Raising a lower bound one three-body moment at a time: 6 electrons in 5 orbitals of oxamide with its O6–C4–N5–H9 dihedral at 150°

Oxamide (C₂H₄N₂O₂, SMILES NC(=O)C(N)=O, with its heavy atoms numbered from the left), turned about its C4–N5 bond so that the dihedral O6–C4–N5–H9 is 150° (from 0°). Bond lengths in Å: N1–C2 1.34; C2–O3, C4–O6 1.21. We keep 6 electrons in 5 localized RHF/6-31G orbitals, and freeze the other 40. Filled in the mean field: 1 = π(C4–O6), 2 = π(C2–O3), 3 = p(N5). Empty: 4 = π*(C4–O6), 5 = π*(N1–C2–O3).

Let a_p and b_p remove an up and a down electron from orbital p, and E_pq = a_p†a_q + b_p†b_q. Then H = Σ h_pq E_pq + ½ Σ (pq|rs) (E_pq E_rs − δ_qr E_ps) is defined by these rounded integrals, with h_pq = h_qp and (pq|rs) = (qp|rs) = (rs|pq). Any others are set to zero. That can drop small repulsion integrals, apart from their mean field, which we add to h. With that and the rounding, this H is only a model of the active space. Energies are in millihartree.
h11 = −2027, h22 = −1901, h33 = −2011, h44 = −1724, h55 = −1443, h12 = −24, h13 = 80, h14 = −55, h15 = −9, h23 = 17, h24 = −20, h25 = −29, h34 = 21, h35 = 5, h45 = 65
(11|11) = 594, (11|22) = 183, (11|33) = 268, (11|44) = 494, (11|55) = 217, (22|22) = 599, (22|33) = 202, (22|44) = 216, (22|55) = 488, (33|33) = 597, (33|44) = 368, (33|55) = 207, (44|44) = 535, (44|55) = 251, (55|55) = 531
(13|13) = 11, (14|14) = 141, (15|15) = 4, (24|24) = 4, (25|25) = 137, (34|34) = 60, (35|35) = 2, (45|45) = 3
(11|12) = −5, (11|13) = 15, (11|14) = −104, (11|15) = 27, (11|23) = −6, (11|24) = 20, (11|25) = −29, (11|34) = −67, (11|35) = −3, (11|45) = 2, (22|12) = −4, (22|13) = −10, (22|14) = 29, (22|15) = −19, (22|23) = 9, (22|24) = −27, (22|25) = 106, (22|34) = −8, (22|35) = 13, (33|12) = 4, (33|13) = −2, (33|14) = 55, (33|15) = 5, (33|23) = 2, (33|24) = 11, (33|25) = −10, (33|34) = 94, (33|35) = −17, (33|45) = 3, (44|12) = 4, (44|13) = −14, (44|14) = 22, (44|15) = 20, (44|23) = −6, (44|24) = 21, (44|25) = −32, (44|34) = −50, (44|35) = −8, (44|45) = 12, (55|12) = 4, (55|13) = −12, (55|14) = 33, (55|15) = −20, (55|23) = 2, (55|24) = −20, (55|25) = −24, (55|34) = −17, (55|35) = 11, (55|45) = 11
(12|13) = −2, (12|14) = 10, (12|25) = −9, (13|14) = −35, (13|25) = 2, (13|34) = 9, (13|45) = −3, (14|15) = −7, (14|25) = −5, (14|34) = 2, (14|35) = −4, (14|45) = 11, (15|24) = 2, (15|34) = −4, (23|25) = 8, (23|34) = 3, (24|25) = −7, (24|34) = −3, (25|34) = 7, (25|35) = 2, (25|45) = −11, (34|35) = −4, (34|45) = −4

E₀ is the lowest energy of this finite-basis H for N↑ = 3 up and N↓ = 3 down electrons. Write u_p = a_p†a_p and d_p = b_p†b_p for the occupations. ⟨H⟩ is linear in the moments, the expectation values of normal-ordered products, which make up the reduced density matrices (RDMs). As H is real, we can take the state to be real, so that a product and its adjoint have the same moment. We also average every state over exchanging up and down, so that ⟨d1⟩ = ⟨u1⟩ and so on. Minimizing ⟨H⟩ over all values of the moments that meet a chosen set of necessary conditions is a semidefinite program, and gives a lower bound (the variational 2-RDM method, or bootstrap).

The N-representability conditions that we impose are:
- Sum rules: ⟨(N↑ − 3)X⟩ = ⟨(N↓ − 3)X⟩ = 0, where X is 1, a_p†a_q or b_p†b_q.
- Products of occupations have the moments of some probability distribution over determinants. Any other moment has the box bounds ±0.5.
- The square O†O has ⟨O†O⟩ ≥ 0 for every real combination O of the operators in a chosen basis, so that their moment matrix ⟨A†B⟩ is positive semidefinite. It has a block for each way of changing N↑ and N↓, up to exchanging them: a†a (with b†b and 1), a†b, aa, ba, a†a†, a†b†, a and a†. Complete blocks give the P (pair), Q (hole pair) and G (particle–hole) conditions.

This H is small enough to diagonalize, so we do that first. To make a trial state, we take the main kets of the exact lowest state, and optimize and round their amplitudes. This trial state, which we don't normalize, gives an upper bound. In its kets, pq creates the singlet pair a_p†b_q† + a_q†b_p†, and pp creates a_p†b_p†.
ψ = 200|11 22 33⟩ − 31|22 33 44⟩ − 29|11 33 55⟩ − 10|11 22 44⟩ − 6|11 25 33⟩ + 6|14 22 33⟩ + 4|11 33 45⟩ + 4|22 33 45⟩ + 4|33 44 55⟩ + 3|13 22 44⟩ − 2|13 22 45⟩ + |11 22 45⟩ − |11 25 34⟩ + |11 44 55⟩
Its energy is U ≈ −7543.196, and its correlation energy, counted from its first ket, is 45. The orbitals hold 1.95, 1.96, 1.99, 0.06 and 0.04 electrons. By the gap we mean U minus the lower bound, and by a gain or loss a rise or fall of the lower bound.

Let T be a product that moves one or two electrons, and let Π project on a pattern of occupations of some spin orbitals that T leaves alone, its spectators. The Cauchy–Schwarz inequality gives |⟨ΠT⟩| ≤ √(⟨ΠT†T⟩⟨ΠTT†⟩), which is the condition from a 2×2 moment matrix. For T = a1†a2, say, T†T = u2(1 − u1) and TT† = u1(1 − u2). So the right side has the probabilities of the determinants that ΠT acts on and leads to, and our distribution gives both. With one spectator for a T that moves two electrons, or two for a T that moves one, the left sides for all the patterns share a single new three-body moment z: the average of T times the spectators' occupations. Each confines z to an interval, and if the intervals don't meet, the minimizer is ruled out.

We start with these operators in the basis:
Complete blocks: a†a†, a†b†
The bound is then −7602.4.

At each step we add one three-body moment with its inequalities. A candidate's conflict is the highest lower end of its intervals minus the lowest upper end, which is never positive in a true state. We work it out for every new moment whose patterns can all occur. Where it is positive, we shortlist the moments with the largest conflicts, the best by a cheap score that uses ψ, and a few at random. We try each candidate by solving again, and keep the best. Those that we show or work through are picked afterwards: the winner, and a random sample of the others. Choices are made before rounding, and ties or very near ties are broken arbitrarily. Gains, losses and computed bounds follow from the rounded gaps, so a very small gain or loss shows as zero. Moments, matrix entries, weights and other diagnostics are each rounded from unrounded values, so they can disagree in the last digits, or show as zero when small. Numbers are computed in floating point unless they are called proved. Proved bounds are rounded outwards, and the windows between them come from the printed numbers, as do percentages. By the minimizer we mean the optimal moments, taken near their analytic centre if they aren't unique.

Step 1. The gap is 59.2. We try 20 candidates, and show 10.
The off-diagonal moments that lower the minimizer's energy most, relative to ψ, are ⟨d2a2†a5⟩ = −0.12 (−0.03 in ψ; coefficient 424 in ⟨H⟩, counting every term with this moment), ⟨a2†b2†b5a5⟩ = −0.21 (−0.14 in ψ; coefficient 274 in ⟨H⟩), ⟨d4a4†a5⟩ = −0.39 (0.00 in ψ; coefficient 48 in ⟨H⟩) and ⟨d4a3†a4⟩ = 0.08 (0.00 in ψ; coefficient −200 in ⟨H⟩).
The minimizer's likeliest determinants, leaving out mirror images, have these probabilities (and in ψ): u1u2u3d1d2d3 0.90 (0.95), u1u3u5d1d3d5 0.019 (0.020), u1u3u4d1d3d5 0.013 (0.0004), u2u3u4d2d3d4 0.011 (0.023), u2u3u4d2d3d5 0.010 (0.0004), u1u2u4d1d2d4 0.0030 (0.0024), u1u2u4d1d2d5 0.0028 (0.0000).
(a) Take T = a4†a5 and z = ⟨u2d4T⟩. The minimizer has ⟨T⟩ = −0.04 (−0.01 in ψ; coefficient 260 in ⟨H⟩), ⟨u2T⟩ = −0.02 (−0.003 in ψ; coefficient 28 in ⟨H⟩) and ⟨d4T⟩ = −0.39 (0.00 in ψ; coefficient 48 in ⟨H⟩).
For u2 = 1 and d4 = 1, |z| ≤ √(0.016 × 0.014) = 0.01.
For u2 = 1 and d4 = 0, |⟨u2T⟩ − z| ≤ √(0 × 0.014) = 0.00, so −0.02 ≤ z ≤ −0.02.
For u2 = 0 and d4 = 1, |⟨d4T⟩ − z| ≤ √(0.013 × 0) = 0.00, so −0.39 ≤ z ≤ −0.39.
For u2 = 0 and d4 = 0, |⟨T⟩ − ⟨u2T⟩ − ⟨d4T⟩ + z| ≤ √(0.019 × 0.016) = 0.02, so −0.39 ≤ z ≤ −0.35.
The conflict is 0.38, and adding z gains 2.6.
(b) Take T = a4†a5 and z = ⟨d3d4T⟩. The minimizer has ⟨T⟩ = −0.04 (−0.01 in ψ; coefficient 260 in ⟨H⟩), ⟨d3T⟩ = −0.04 (−0.006 in ψ; coefficient 12 in ⟨H⟩) and ⟨d4T⟩ = −0.39 (0.00 in ψ; coefficient 48 in ⟨H⟩).
For d3 = 1 and d4 = 1, |z| ≤ √(0.026 × 0.011) = 0.02.
For d3 = 1 and d4 = 0, |⟨d3T⟩ − z| ≤ √(0.019 × 0.025) = 0.02, so −0.06 ≤ z ≤ −0.02.
For d3 = 0 and d4 = 1, |⟨d4T⟩ − z| ≤ √(0.0035 × 0.0031) = 0.00, so −0.39 ≤ z ≤ −0.39.
For d3 = 0 and d4 = 0, |⟨T⟩ − ⟨d3T⟩ − ⟨d4T⟩ + z| ≤ √(0 × 0.0052) = 0.00, so −0.39 ≤ z ≤ −0.39.
The conflict is 0.37, and adding z gains 1.5.
Other candidates:
T | spectators | conflict | gain
a3†a4 | u1, d5 | 0.061 | 3.7
a4†a5 | u1, d4 | 0.37 | 2.1
a4†a5 | u1, d5 | 0.40 | 2.3
a4†a5 | u3, d5 | 0.40 | 1.9
a4†a5 | d4, d5 | 0.72 | 4.9
a4†b4†b5a5 | u2 | 0.50 | 5.0
a4†b4†b5a5 | u3 | 0.49 | 4.9
a4†b5†b4a5 | u3 | 0.47 | 0.6
We keep T = a4†b4†b5a5 with spectator u2.

Step 2. The gap is 54.2. We try 18 candidates, and show 11.
(a) Take T = a4†a5 and z = ⟨d2d4T⟩. The minimizer has ⟨T⟩ = −0.04 (−0.01 in ψ; coefficient 260 in ⟨H⟩), ⟨d2T⟩ = −0.03 (−0.003 in ψ; coefficient 0 in ⟨H⟩) and ⟨d4T⟩ = −0.31 (0.00 in ψ; coefficient 48 in ⟨H⟩).
For d2 = 1 and d4 = 1, |z| ≤ √(0.015 × 0.014) = 0.01.
For d2 = 1 and d4 = 0, |⟨d2T⟩ − z| ≤ √(0 × 0.017) = 0.00, so −0.03 ≤ z ≤ −0.03.
For d2 = 0 and d4 = 1, |⟨d4T⟩ − z| ≤ √(0.015 × 0) = 0.00, so −0.31 ≤ z ≤ −0.31.
For d2 = 0 and d4 = 0, |⟨T⟩ − ⟨d2T⟩ − ⟨d4T⟩ + z| ≤ √(0.019 × 0.013) = 0.02, so −0.32 ≤ z ≤ −0.28.
The conflict is 0.30, and adding z gains 3.5.
(b) Take T = a4†a5 and z = ⟨d4d5T⟩. The minimizer has ⟨T⟩ = −0.04 (−0.01 in ψ; coefficient 260 in ⟨H⟩), ⟨d4T⟩ = −0.31 (0.00 in ψ; coefficient 48 in ⟨H⟩) and ⟨d5T⟩ = 0.31 (0.00 in ψ; coefficient 44 in ⟨H⟩).
For d4 = 1 and d5 = 1, |z| ≤ √(0 × 0.00030) = 0.00.
For d4 = 1 and d5 = 0, |⟨d4T⟩ − z| ≤ √(0.031 × 0.013) = 0.02, so −0.33 ≤ z ≤ −0.29.
For d4 = 0 and d5 = 1, |⟨d5T⟩ − z| ≤ √(0.019 × 0.031) = 0.02, so 0.29 ≤ z ≤ 0.33.
For d4 = 0 and d5 = 0, |⟨T⟩ − ⟨d4T⟩ − ⟨d5T⟩ + z| ≤ √(0 × 0) = 0.00, so 0.04 ≤ z ≤ 0.04.
The conflict is 0.58, and adding z gains 6.0.
Other candidates:
T | spectators | conflict | gain
a4†a5 | u1, d4 | 0.29 | 1.8
a4†a5 | u2, d4 | 0.30 | 2.3
a4†a5 | u2, d5 | 0.34 | 2.8
a4†a5 | u3, d5 | 0.33 | 1.7
a4†a5 | d1, d4 | 0.32 | 4.0
a4†a5 | d3, d5 | 0.33 | 1.5
a1†b1†b4a2 | d5 | 0.021 | 1.8
a1†b3†b4a3 | d2 | 0.00039 | 0.1
a1†b5†b4a4 | d3 | 0.020 | 0.1
We keep T = a4†a5 with spectators d4 and d5.

Step 3. The gap is 48.2. We try 15 candidates, and show 9.
Off the diagonal, the energy is lowered most by ⟨d4a3†a4⟩ = 0.09 (0.00 in ψ; coefficient −200 in ⟨H⟩), ⟨d1a1†a4⟩ = 0.07 (0.03 in ψ; coefficient −416 in ⟨H⟩), ⟨d2a2†a5⟩ = −0.07 (−0.03 in ψ; coefficient 424 in ⟨H⟩) and ⟨a2†b2†b5a5⟩ = −0.19 (−0.14 in ψ; coefficient 274 in ⟨H⟩).
(a) Take T = a2†a4 and z = ⟨d1d5T⟩. The minimizer has ⟨T⟩ = 0.028 (−0.001 in ψ; coefficient −80 in ⟨H⟩), ⟨d1T⟩ = 0.025 (−0.001 in ψ; coefficient 80 in ⟨H⟩) and ⟨d5T⟩ = 0.117 (0.00 in ψ; coefficient −80 in ⟨H⟩).
For d1 = 1 and d5 = 1, |z| ≤ √(0.011 × 0.0043) = 0.007.
For d1 = 1 and d5 = 0, |⟨d1T⟩ − z| ≤ √(0.00150 × 0.91) = 0.037, so −0.012 ≤ z ≤ 0.062.
For d1 = 0 and d5 = 1, |⟨d5T⟩ − z| ≤ √(0.0022 × 0.0010) = 0.001, so 0.116 ≤ z ≤ 0.118.
For d1 = 0 and d5 = 0, |⟨T⟩ − ⟨d1T⟩ − ⟨d5T⟩ + z| ≤ √(0 × 0.0074) = 0.000, so 0.114 ≤ z ≤ 0.114.
The conflict is 0.109, and adding z gains 5.7.
(b) Take T = a2†a4 and z = ⟨d2d4T⟩. The minimizer has ⟨T⟩ = 0.028 (−0.001 in ψ; coefficient −80 in ⟨H⟩), ⟨d2T⟩ = 0.011 (0.000 in ψ; coefficient −108 in ⟨H⟩) and ⟨d4T⟩ = −0.099 (0.00 in ψ; coefficient 84 in ⟨H⟩).
For d2 = 1 and d4 = 1, |z| ≤ √(0 × 0.016) = 0.000.
For d2 = 1 and d4 = 0, |⟨d2T⟩ − z| ≤ √(0.00150 × 0.90) = 0.037, so −0.026 ≤ z ≤ 0.048.
For d2 = 0 and d4 = 1, |⟨d4T⟩ − z| ≤ √(0.0024 × 0.0015) = 0.002, so −0.101 ≤ z ≤ −0.097.
For d2 = 0 and d4 = 0, |⟨T⟩ − ⟨d2T⟩ − ⟨d4T⟩ + z| ≤ √(0.011 × 0.0038) = 0.006, so −0.122 ≤ z ≤ −0.110.
The conflict is 0.110, and adding z gains 6.5.
Other candidates:
T | spectators | conflict | gain
a1†a5 | d4, d5 | 0.17 | 3.5
a2†a4 | u1, d5 | 0.11 | 5.7
a2†a4 | u5, d4 | 0.10 | 4.5
a2†a4 | d2, d5 | 0.11 | 6.1
a2†a4 | d3, d5 | 0.11 | 5.8
a3†a4 | d4, d5 | 0.16 | 5.0
a2†b3†b2a3 | u1 | 0.0013 | 0.2
We keep T = a2†a4 with spectators d2 and d4.

Step 4. The gap is 41.7. We try 16 candidates, and show 6.
The minimizer's likeliest determinants, leaving out mirror images, have these probabilities (and in ψ): u1u2u3d1d2d3 0.90 (0.95), u2u3u4d2d3d4 0.015 (0.023), u1u3u4d1d3d5 0.0090 (0.0004), u2u3u4d2d3d5 0.0085 (0.0004), u1u3u5d1d3d5 0.0084 (0.020), u1u2u4d1d2d5 0.0045 (0.0000), u1u2u3d1d2d4 0.0044 (0.0000).
(a) Take T = a3†a4 and z = ⟨d1d4T⟩. The minimizer has ⟨T⟩ = 0.018 (0.000 in ψ; coefficient 84 in ⟨H⟩), ⟨d1T⟩ = 0.019 (0.000 in ψ; coefficient −268 in ⟨H⟩) and ⟨d4T⟩ = 0.098 (0.00 in ψ; coefficient −200 in ⟨H⟩).
For d1 = 1 and d4 = 1, |z| ≤ √(0.00020 × 0.016) = 0.002.
For d1 = 1 and d4 = 0, |⟨d1T⟩ − z| ≤ √(0.0115 × 0.919) = 0.103, so −0.084 ≤ z ≤ 0.122.
For d1 = 0 and d4 = 1, |⟨d4T⟩ − z| ≤ √(0.00095 × 0.0085) = 0.003, so 0.095 ≤ z ≤ 0.101.
For d1 = 0 and d4 = 0, |⟨T⟩ − ⟨d1T⟩ − ⟨d4T⟩ + z| ≤ √(0 × 0.00000049) = 0.000, so 0.099 ≤ z ≤ 0.099.
The conflict is 0.097, and adding z gains 6.6.
(b) Take T = a4†b5†b4a5 and z = ⟨u3T⟩. The minimizer has ⟨T⟩ = −0.50 (0.00 in ψ; coefficient 6 in ⟨H⟩).
For u3 = 1, |z| ≤ √(0.017 × 0.018) = 0.02.
For u3 = 0, |⟨T⟩ − z| ≤ √(0.0052 × 0.0045) = 0.00, so −0.50 ≤ z ≤ −0.50.
The conflict is 0.48, and adding z gains 0.6.
Other candidates:
T | spectators | conflict | gain
a4†a5 | d3, d4 | 0.0050 | 0.2
a1†b1†b4a4 | u5 | 0.058 | 2.2
a2†b2†b5a5 | u1 | 0.069 | 2.1
a2†b2†b5a5 | u4 | 0.070 | 2.4
We keep T = a3†a4 with spectators d1 and d4.

Step 5. The gap is 35.1. We try 15 candidates, and show 9.
Off the diagonal, the energy is lowered most by ⟨d2a2†a5⟩ = −0.10 (−0.03 in ψ; coefficient 424 in ⟨H⟩), ⟨a1†b1†b4a4⟩ = −0.19 (−0.15 in ψ; coefficient 282 in ⟨H⟩), ⟨d4a1†a5⟩ = −0.12 (0.00 in ψ; coefficient 80 in ⟨H⟩) and ⟨d1a1†a4⟩ = 0.052 (0.028 in ψ; coefficient −416 in ⟨H⟩).
(a) Take T = a1†a5 and z = ⟨u2d4T⟩. The minimizer has ⟨T⟩ = −0.039 (0.00 in ψ; coefficient −36 in ⟨H⟩), ⟨u2T⟩ = −0.034 (0.001 in ψ; coefficient −40 in ⟨H⟩) and ⟨d4T⟩ = −0.124 (0.00 in ψ; coefficient 80 in ⟨H⟩).
For u2 = 1 and d4 = 1, |z| ≤ √(0.010 × 0.0042) = 0.006.
For u2 = 1 and d4 = 0, |⟨u2T⟩ − z| ≤ √(0 × 0.92) = 0.000, so −0.034 ≤ z ≤ −0.034.
For u2 = 0 and d4 = 1, |⟨d4T⟩ − z| ≤ √(0.0032 × 0.00000039) = 0.000, so −0.124 ≤ z ≤ −0.124.
For u2 = 0 and d4 = 0, |⟨T⟩ − ⟨u2T⟩ − ⟨d4T⟩ + z| ≤ √(0.0026 × 0.010) = 0.005, so −0.124 ≤ z ≤ −0.114.
The conflict is 0.118, and adding z gains 7.1.
(b) Take T = a1†b1†b4a4 and z = ⟨u5T⟩. The minimizer has ⟨T⟩ = −0.194 (−0.15 in ψ; coefficient 282 in ⟨H⟩).
For u5 = 1, |z| ≤ √(0.0032 × 0.0081) = 0.005.
For u5 = 0, |⟨T⟩ − z| ≤ √(0.0176 × 0.918) = 0.127, so −0.321 ≤ z ≤ −0.067.
The conflict is 0.062, and adding z gains 2.4.
Other candidates:
T | spectators | conflict | gain
a1†a5 | d4, d5 | 0.22 | 7.0
a1†b1†b4a4 | u2 | 0.062 | 2.4
a2†b2†b5a5 | u4 | 0.091 | 2.7
a2†b3†b2a4 | d4 | 0.00093 | 0.0
a3†b5†b4a4 | d1 | 0.0057 | 0.0
a4†b5†b4a5 | u2 | 0.40 | 0.3
a4†b5†b4a5 | u3 | 0.40 | 0.3
We keep T = a1†a5 with spectators u2 and d4.

Step 6. The gap is 27.96. We try 17 candidates, and show 10.
(a) Take T = a1†b1†b4a4 and z = ⟨u2T⟩. The minimizer has ⟨T⟩ = −0.181 (−0.150 in ψ; coefficient 282 in ⟨H⟩).
For u2 = 1, |z| ≤ √(0.0102 × 0.926) = 0.097.
For u2 = 0, |⟨T⟩ − z| ≤ √(0.0053 × 0.0076) = 0.006, so −0.187 ≤ z ≤ −0.175.
The conflict is 0.078, and adding z gains 3.17.
(b) Take T = a2†b2†b5a5 and z = ⟨u4T⟩. The minimizer has ⟨T⟩ = −0.175 (−0.141 in ψ; coefficient 274 in ⟨H⟩).
For u4 = 1, |z| ≤ √(0.0063 × 0.013) = 0.009.
For u4 = 0, |⟨T⟩ − z| ≤ √(0.00665 × 0.93) = 0.079, so −0.254 ≤ z ≤ −0.096.
The conflict is 0.087, and adding z gains 3.42.
Other candidates:
T | spectators | conflict | gain
a1†a4 | u3, d1 | 0.082 | 1.15
a1†a4 | u5, d1 | 0.089 | 1.51
a1†a4 | d1, d5 | 0.095 | 1.18
a1†b1†b4a4 | u5 | 0.078 | 3.18
a1†b5†b4a4 | d1 | 0.10 | 1.13
a4†b5†b4a5 | u1 | 0.48 | 1.32
a4†b5†b4a5 | u2 | 0.48 | 1.32
a4†b5†b4a5 | u3 | 0.48 | 1.32
We keep T = a2†b2†b5a5 with spectator u4.

Step 7. The gap is 24.54. We try 15 candidates, and show 10.
The minimizer's likeliest determinants, leaving out mirror images, have these probabilities (and in ψ): u1u2u3d1d2d3 0.92 (0.95), u1u3u5d1d3d5 0.023 (0.020), u2u3u4d2d3d5 0.011 (0.0004), u2u3u4d2d3d4 0.0076 (0.023), u1u2u3d1d2d4 0.0024 (0.0000), u2u3u4d3d4d5 0.0023 (0.0000), u1u2u3d1d3d4 0.0023 (0.0000).
(a) Take T = a1†a4 and z = ⟨d4d5T⟩. The minimizer has ⟨T⟩ = 0.073 (0.02 in ψ; coefficient −220 in ⟨H⟩), ⟨d4T⟩ = −0.002 (−0.0044 in ψ; coefficient 88 in ⟨H⟩) and ⟨d5T⟩ = −0.020 (0.000 in ψ; coefficient 132 in ⟨H⟩).
For d4 = 1 and d5 = 1, |z| ≤ √(0.0039 × 0.00011) = 0.001.
For d4 = 1 and d5 = 0, |⟨d4T⟩ − z| ≤ √(0.010 × 0.0063) = 0.008, so −0.010 ≤ z ≤ 0.006.
For d4 = 0 and d5 = 1, |⟨d5T⟩ − z| ≤ √(0.0113 × 0.024) = 0.016, so −0.036 ≤ z ≤ −0.004.
For d4 = 0 and d5 = 0, |⟨T⟩ − ⟨d4T⟩ − ⟨d5T⟩ + z| ≤ √(0 × 0.92) = 0.000, so −0.095 ≤ z ≤ −0.095.
The conflict is 0.094, and adding z gains 1.39.
(b) Take T = a4†b5†b4a5 and z = ⟨u3T⟩. The minimizer has ⟨T⟩ = −0.50 (0.00 in ψ; coefficient 6 in ⟨H⟩).
For u3 = 1, |z| ≤ √(0.011 × 0.012) = 0.01.
For u3 = 0, |⟨T⟩ − z| ≤ √(0.0016 × 0.0015) = 0.00, so −0.50 ≤ z ≤ −0.50.
The conflict is 0.49, and adding z gains 1.32.
Other candidates:
T | spectators | conflict | gain
a1†a4 | u5, d1 | 0.091 | 1.45
a1†a4 | d1, d5 | 0.10 | 1.45
a1†b1†b4a4 | u2 | 0.081 | 3.59
a1†b1†b4a4 | u5 | 0.081 | 3.59
a1†b2†b4a4 | d5 | 0.026 | 0.07
a1†b4†b5a4 | d2 | 0.073 | 1.77
a4†b5†b4a5 | u1 | 0.49 | 1.32
a4†b5†b4a5 | u2 | 0.49 | 1.32
We keep T = a1†b1†b4a4 with spectator u5.

Step 8. The gap is 20.95. We try 16 candidates, and show 8.
(a) Take T = a1†b5†b4a4 and z = ⟨u2T⟩. The minimizer has ⟨T⟩ = −0.125 (0.00 in ψ; coefficient 44 in ⟨H⟩).
For u2 = 1, |z| ≤ √(0.023 × 0.0019) = 0.007.
For u2 = 0, |⟨T⟩ − z| ≤ √(0.0017 × 0.022) = 0.006, so −0.131 ≤ z ≤ −0.119.
The conflict is 0.112, and adding z gains 1.13.
(b) Take T = a4†b5†b4a5 and z = ⟨u1T⟩. The minimizer has ⟨T⟩ = −0.50 (0.00 in ψ; coefficient 6 in ⟨H⟩).
For u1 = 1, |z| ≤ √(0.0021 × 0.0061) = 0.00.
For u1 = 0, |⟨T⟩ − z| ≤ √(0.0040 × 0.000043) = 0.00, so −0.50 ≤ z ≤ −0.50.
The conflict is 0.50, and adding z gains 2.31.
Other candidates:
T | spectators | conflict | gain
a1†a4 | d4, d5 | 0.064 | 0.64
a3†a5 | d4, d5 | 0.12 | 2.21
a3†b4†b3a5 | d5 | 0.00073 | 0.01
a1†b5†b4a4 | u3 | 0.10 | 0.95
a1†b5†b4a4 | d1 | 0.12 | 1.26
a4†b5†b4a5 | u2 | 0.50 | 2.30
We keep T = a4†b5†b4a5 with spectator u1.

Step 9. The gap is 18.64. We try 15 candidates, and show 6.
(a) Take T = a3†a5 and z = ⟨d4d5T⟩. The minimizer has ⟨T⟩ = 0.001 (0.0003 in ψ; coefficient 20 in ⟨H⟩), ⟨d4T⟩ = 0.065 (0.00 in ψ; coefficient −32 in ⟨H⟩) and ⟨d5T⟩ = −0.067 (0.00 in ψ; coefficient 44 in ⟨H⟩).
For d4 = 1 and d5 = 1, |z| ≤ √(0.00083 × 0.0017) = 0.001.
For d4 = 1 and d5 = 0, |⟨d4T⟩ − z| ≤ √(0.0027 × 0.028) = 0.009, so 0.056 ≤ z ≤ 0.074.
For d4 = 0 and d5 = 1, |⟨d5T⟩ − z| ≤ √(0 × 0.0054) = 0.000, so −0.067 ≤ z ≤ −0.067.
For d4 = 0 and d5 = 0, |⟨T⟩ − ⟨d4T⟩ − ⟨d5T⟩ + z| ≤ √(0 × 0.92) = 0.000, so −0.003 ≤ z ≤ −0.003.
The conflict is 0.123, and adding z gains 2.50.
(b) Take T = a1†b5†b4a4 and z = ⟨u3T⟩. The minimizer has ⟨T⟩ = −0.126 (0.00 in ψ; coefficient 44 in ⟨H⟩).
For u3 = 1, |z| ≤ √(0.024 × 0.023) = 0.023.
For u3 = 0, |⟨T⟩ − z| ≤ √(0.000030 × 0) = 0.000, so −0.126 ≤ z ≤ −0.126.
The conflict is 0.103, and adding z gains 0.96.
Other candidates:
T | spectators | conflict | gain
a1†a4 | d4, d5 | 0.056 | 0.51
a2†a5 | u4, d2 | 0.061 | 0.88
a2†a5 | d2, d4 | 0.11 | 1.26
a1†b5†b4a4 | d3 | 0.10 | 0.96
We keep T = a3†a5 with spectators d4 and d5.

Step 10. The gap is 16.14. We try 15 candidates, and show 7.
The minimizer's likeliest determinants, leaving out mirror images, have these probabilities (and in ψ): u1u2u3d1d2d3 0.92 (0.95), u1u3u5d1d3d5 0.023 (0.020), u2u3u4d2d3d4 0.023 (0.023), u1u2u3d2d3d4 0.0042 (0.0009), u1u3u4d2d3d5 0.0033 (0.0000), u2u3u4d3d4d5 0.0022 (0.0000), u1u4u5d1d4d5 0.0016 (0.0000).
(a) Take T = a1†b5†b4a4 and z = ⟨d2T⟩. The minimizer has ⟨T⟩ = −0.123 (0.00 in ψ; coefficient 44 in ⟨H⟩).
For d2 = 1, |z| ≤ √(0.025 × 0.00053) = 0.004.
For d2 = 0, |⟨T⟩ − z| ≤ √(0 × 0.024) = 0.000, so −0.123 ≤ z ≤ −0.123.
The conflict is 0.119, and adding z gains 1.02.
(b) Take T = a1†b5†b4a4 and z = ⟨d3T⟩. The minimizer has ⟨T⟩ = −0.123 (0.00 in ψ; coefficient 44 in ⟨H⟩).
For d3 = 1, |z| ≤ √(0.025 × 0.024) = 0.024.
For d3 = 0, |⟨T⟩ − z| ≤ √(0.000038 × 0.0000010) = 0.000, so −0.123 ≤ z ≤ −0.123.
The conflict is 0.099, and adding z gains 0.75.
Other candidates:
T | spectators | conflict | gain
a2†a5 | u4, d2 | 0.062 | 0.80
a2†a5 | d2, d4 | 0.11 | 1.03
a2†a5 | d4, d5 | 0.10 | 1.07
a1†b5†b4a4 | u3 | 0.10 | 0.75
a1†b5†b4a4 | d1 | 0.12 | 1.02
We keep T = a2†a5 with spectators d4 and d5.

Step 11. The gap is 15.07. We try 21 candidates, and show 10.
(a) Take T = a1†a4 and z = ⟨d2d5T⟩. The minimizer has ⟨T⟩ = 0.089 (0.02 in ψ; coefficient −220 in ⟨H⟩), ⟨d2T⟩ = 0.088 (0.02 in ψ; coefficient 116 in ⟨H⟩) and ⟨d5T⟩ = −0.050 (0.00 in ψ; coefficient 132 in ⟨H⟩).
For d2 = 1 and d5 = 1, |z| ≤ √(0.00038 × 0.00072) = 0.001.
For d2 = 1 and d5 = 0, |⟨d2T⟩ − z| ≤ √(0.0299 × 0.931) = 0.167, so −0.079 ≤ z ≤ 0.255.
For d2 = 0 and d5 = 1, |⟨d5T⟩ − z| ≤ √(0.0028 × 0.023) = 0.008, so −0.058 ≤ z ≤ −0.042.
For d2 = 0 and d5 = 0, |⟨T⟩ − ⟨d2T⟩ − ⟨d5T⟩ + z| ≤ √(0 × 0.00026) = 0.000, so −0.051 ≤ z ≤ −0.051.
The conflict is 0.050, and adding z gains 0.99.
(b) Take T = a1†b5†b4a4 and z = ⟨d3T⟩. The minimizer has ⟨T⟩ = −0.113 (0.00 in ψ; coefficient 44 in ⟨H⟩).
For d3 = 1, |z| ≤ √(0.026 × 0.0217) = 0.024.
For d3 = 0, |⟨T⟩ − z| ≤ √(0 × 0) = 0.000, so −0.113 ≤ z ≤ −0.113.
The conflict is 0.089, and adding z gains 0.60.
Other candidates:
T | spectators | conflict | gain
a3†a5 | d3, d4 | 0.0040 | 0.14
a1†b3†b4a3 | d1 | 0.00032 | 0.05
a2†b4†b5a4 | u3 | 0.13 | 0.36
a2†b4†b5a4 | u5 | 0.13 | 0.36
a1†b5†b1a5 | u4 | 0.014 | 0.08
a1†b5†b4a4 | u3 | 0.090 | 0.60
a1†b5†b4a4 | d1 | 0.11 | 0.84
a1†b5†b4a4 | d2 | 0.11 | 0.85
We keep T = a1†a4 with spectators d2 and d5.

Step 12. The gap is 14.08. We try 15 candidates, and show 11.
(a) Take T = a1†b4†b1a5 and z = ⟨u3T⟩. The minimizer has ⟨T⟩ = 0.0094 (0.000 in ψ; coefficient −28 in ⟨H⟩).
For u3 = 1, |z| ≤ √(0.00265 × 0.0041) = 0.0033.
For u3 = 0, |⟨T⟩ − z| ≤ √(0 × 0) = 0.0000, so 0.0094 ≤ z ≤ 0.0094.
The conflict is 0.0061, and adding z gains 0.23.
(b) Take T = a2†b4†b5a5 and z = ⟨u4T⟩. The minimizer has ⟨T⟩ = 0.073 (0.00 in ψ; coefficient −44 in ⟨H⟩).
For u4 = 1, |z| ≤ √(0.0017 × 0.022) = 0.006.
For u4 = 0, |⟨T⟩ − z| ≤ √(0.019 × 0.0033) = 0.008, so 0.065 ≤ z ≤ 0.081.
The conflict is 0.059, and adding z gains 0.94.
Other candidates:
T | spectators | conflict | gain
a2†b4†b5a4 | d1 | 0.12 | 0.27
a2†b4†b5a5 | u1 | 0.059 | 0.95
a2†b4†b5a5 | u3 | 0.050 | 0.72
a2†b4†b5a5 | d2 | 0.073 | 1.26
a1†b5†b4a4 | u2 | 0.15 | 1.78
a1†b5†b4a4 | u3 | 0.14 | 1.61
a1†b5†b4a4 | d1 | 0.16 | 1.96
a1†b5†b4a4 | d2 | 0.16 | 1.96
a1†b5†b4a4 | d3 | 0.14 | 1.61
We keep T = a1†b5†b4a4 with spectator d1.

With 12 three-body moments, the bound is −7555.32 and the gap is 12.12. We stop here to keep the program small. This is what each of the earlier moments is now worth:
T | spectators | gain when added | loss if removed now
a4†b4†b5a5 | u2 | 5.0 | 1.46
a4†a5 | d4, d5 | 6.0 | 2.81
a2†a4 | d2, d4 | 6.5 | 12.38
a3†a4 | d1, d4 | 6.6 | 9.05
a1†a5 | u2, d4 | 7.1 | 12.80
a2†b2†b5a5 | u4 | 3.42 | 5.18
a1†b1†b4a4 | u5 | 3.59 | 5.35
a4†b5†b4a5 | u1 | 2.31 | 2.58
a3†a5 | d4, d5 | 2.50 | 2.09
a2†a5 | d4, d5 | 1.07 | 1.21
a1†a4 | d2, d5 | 0.99 | 2.11
For comparison, complete P, Q and G conditions with our distribution over determinants but none of these inequalities would leave a gap of 0.747. Adding the T1 and T2 conditions as well, ⟨O†O + OO†⟩ ≥ 0 for every cubic O, would leave 0.450.

The sum-of-squares certificate for the conditions that we chose, rounded to rational numbers and verified in exact arithmetic, proves E₀ ≥ −7555.32.

With the trial state, we have proved −7555.32 ≤ E₀ ≤ −7543.19, a window of 12.13, or 27% of ψ's correlation energy. Our earlier diagonalization gave E₀ ≈ −7543.64, so the lower bound is off by 11.68 and the upper by 0.45.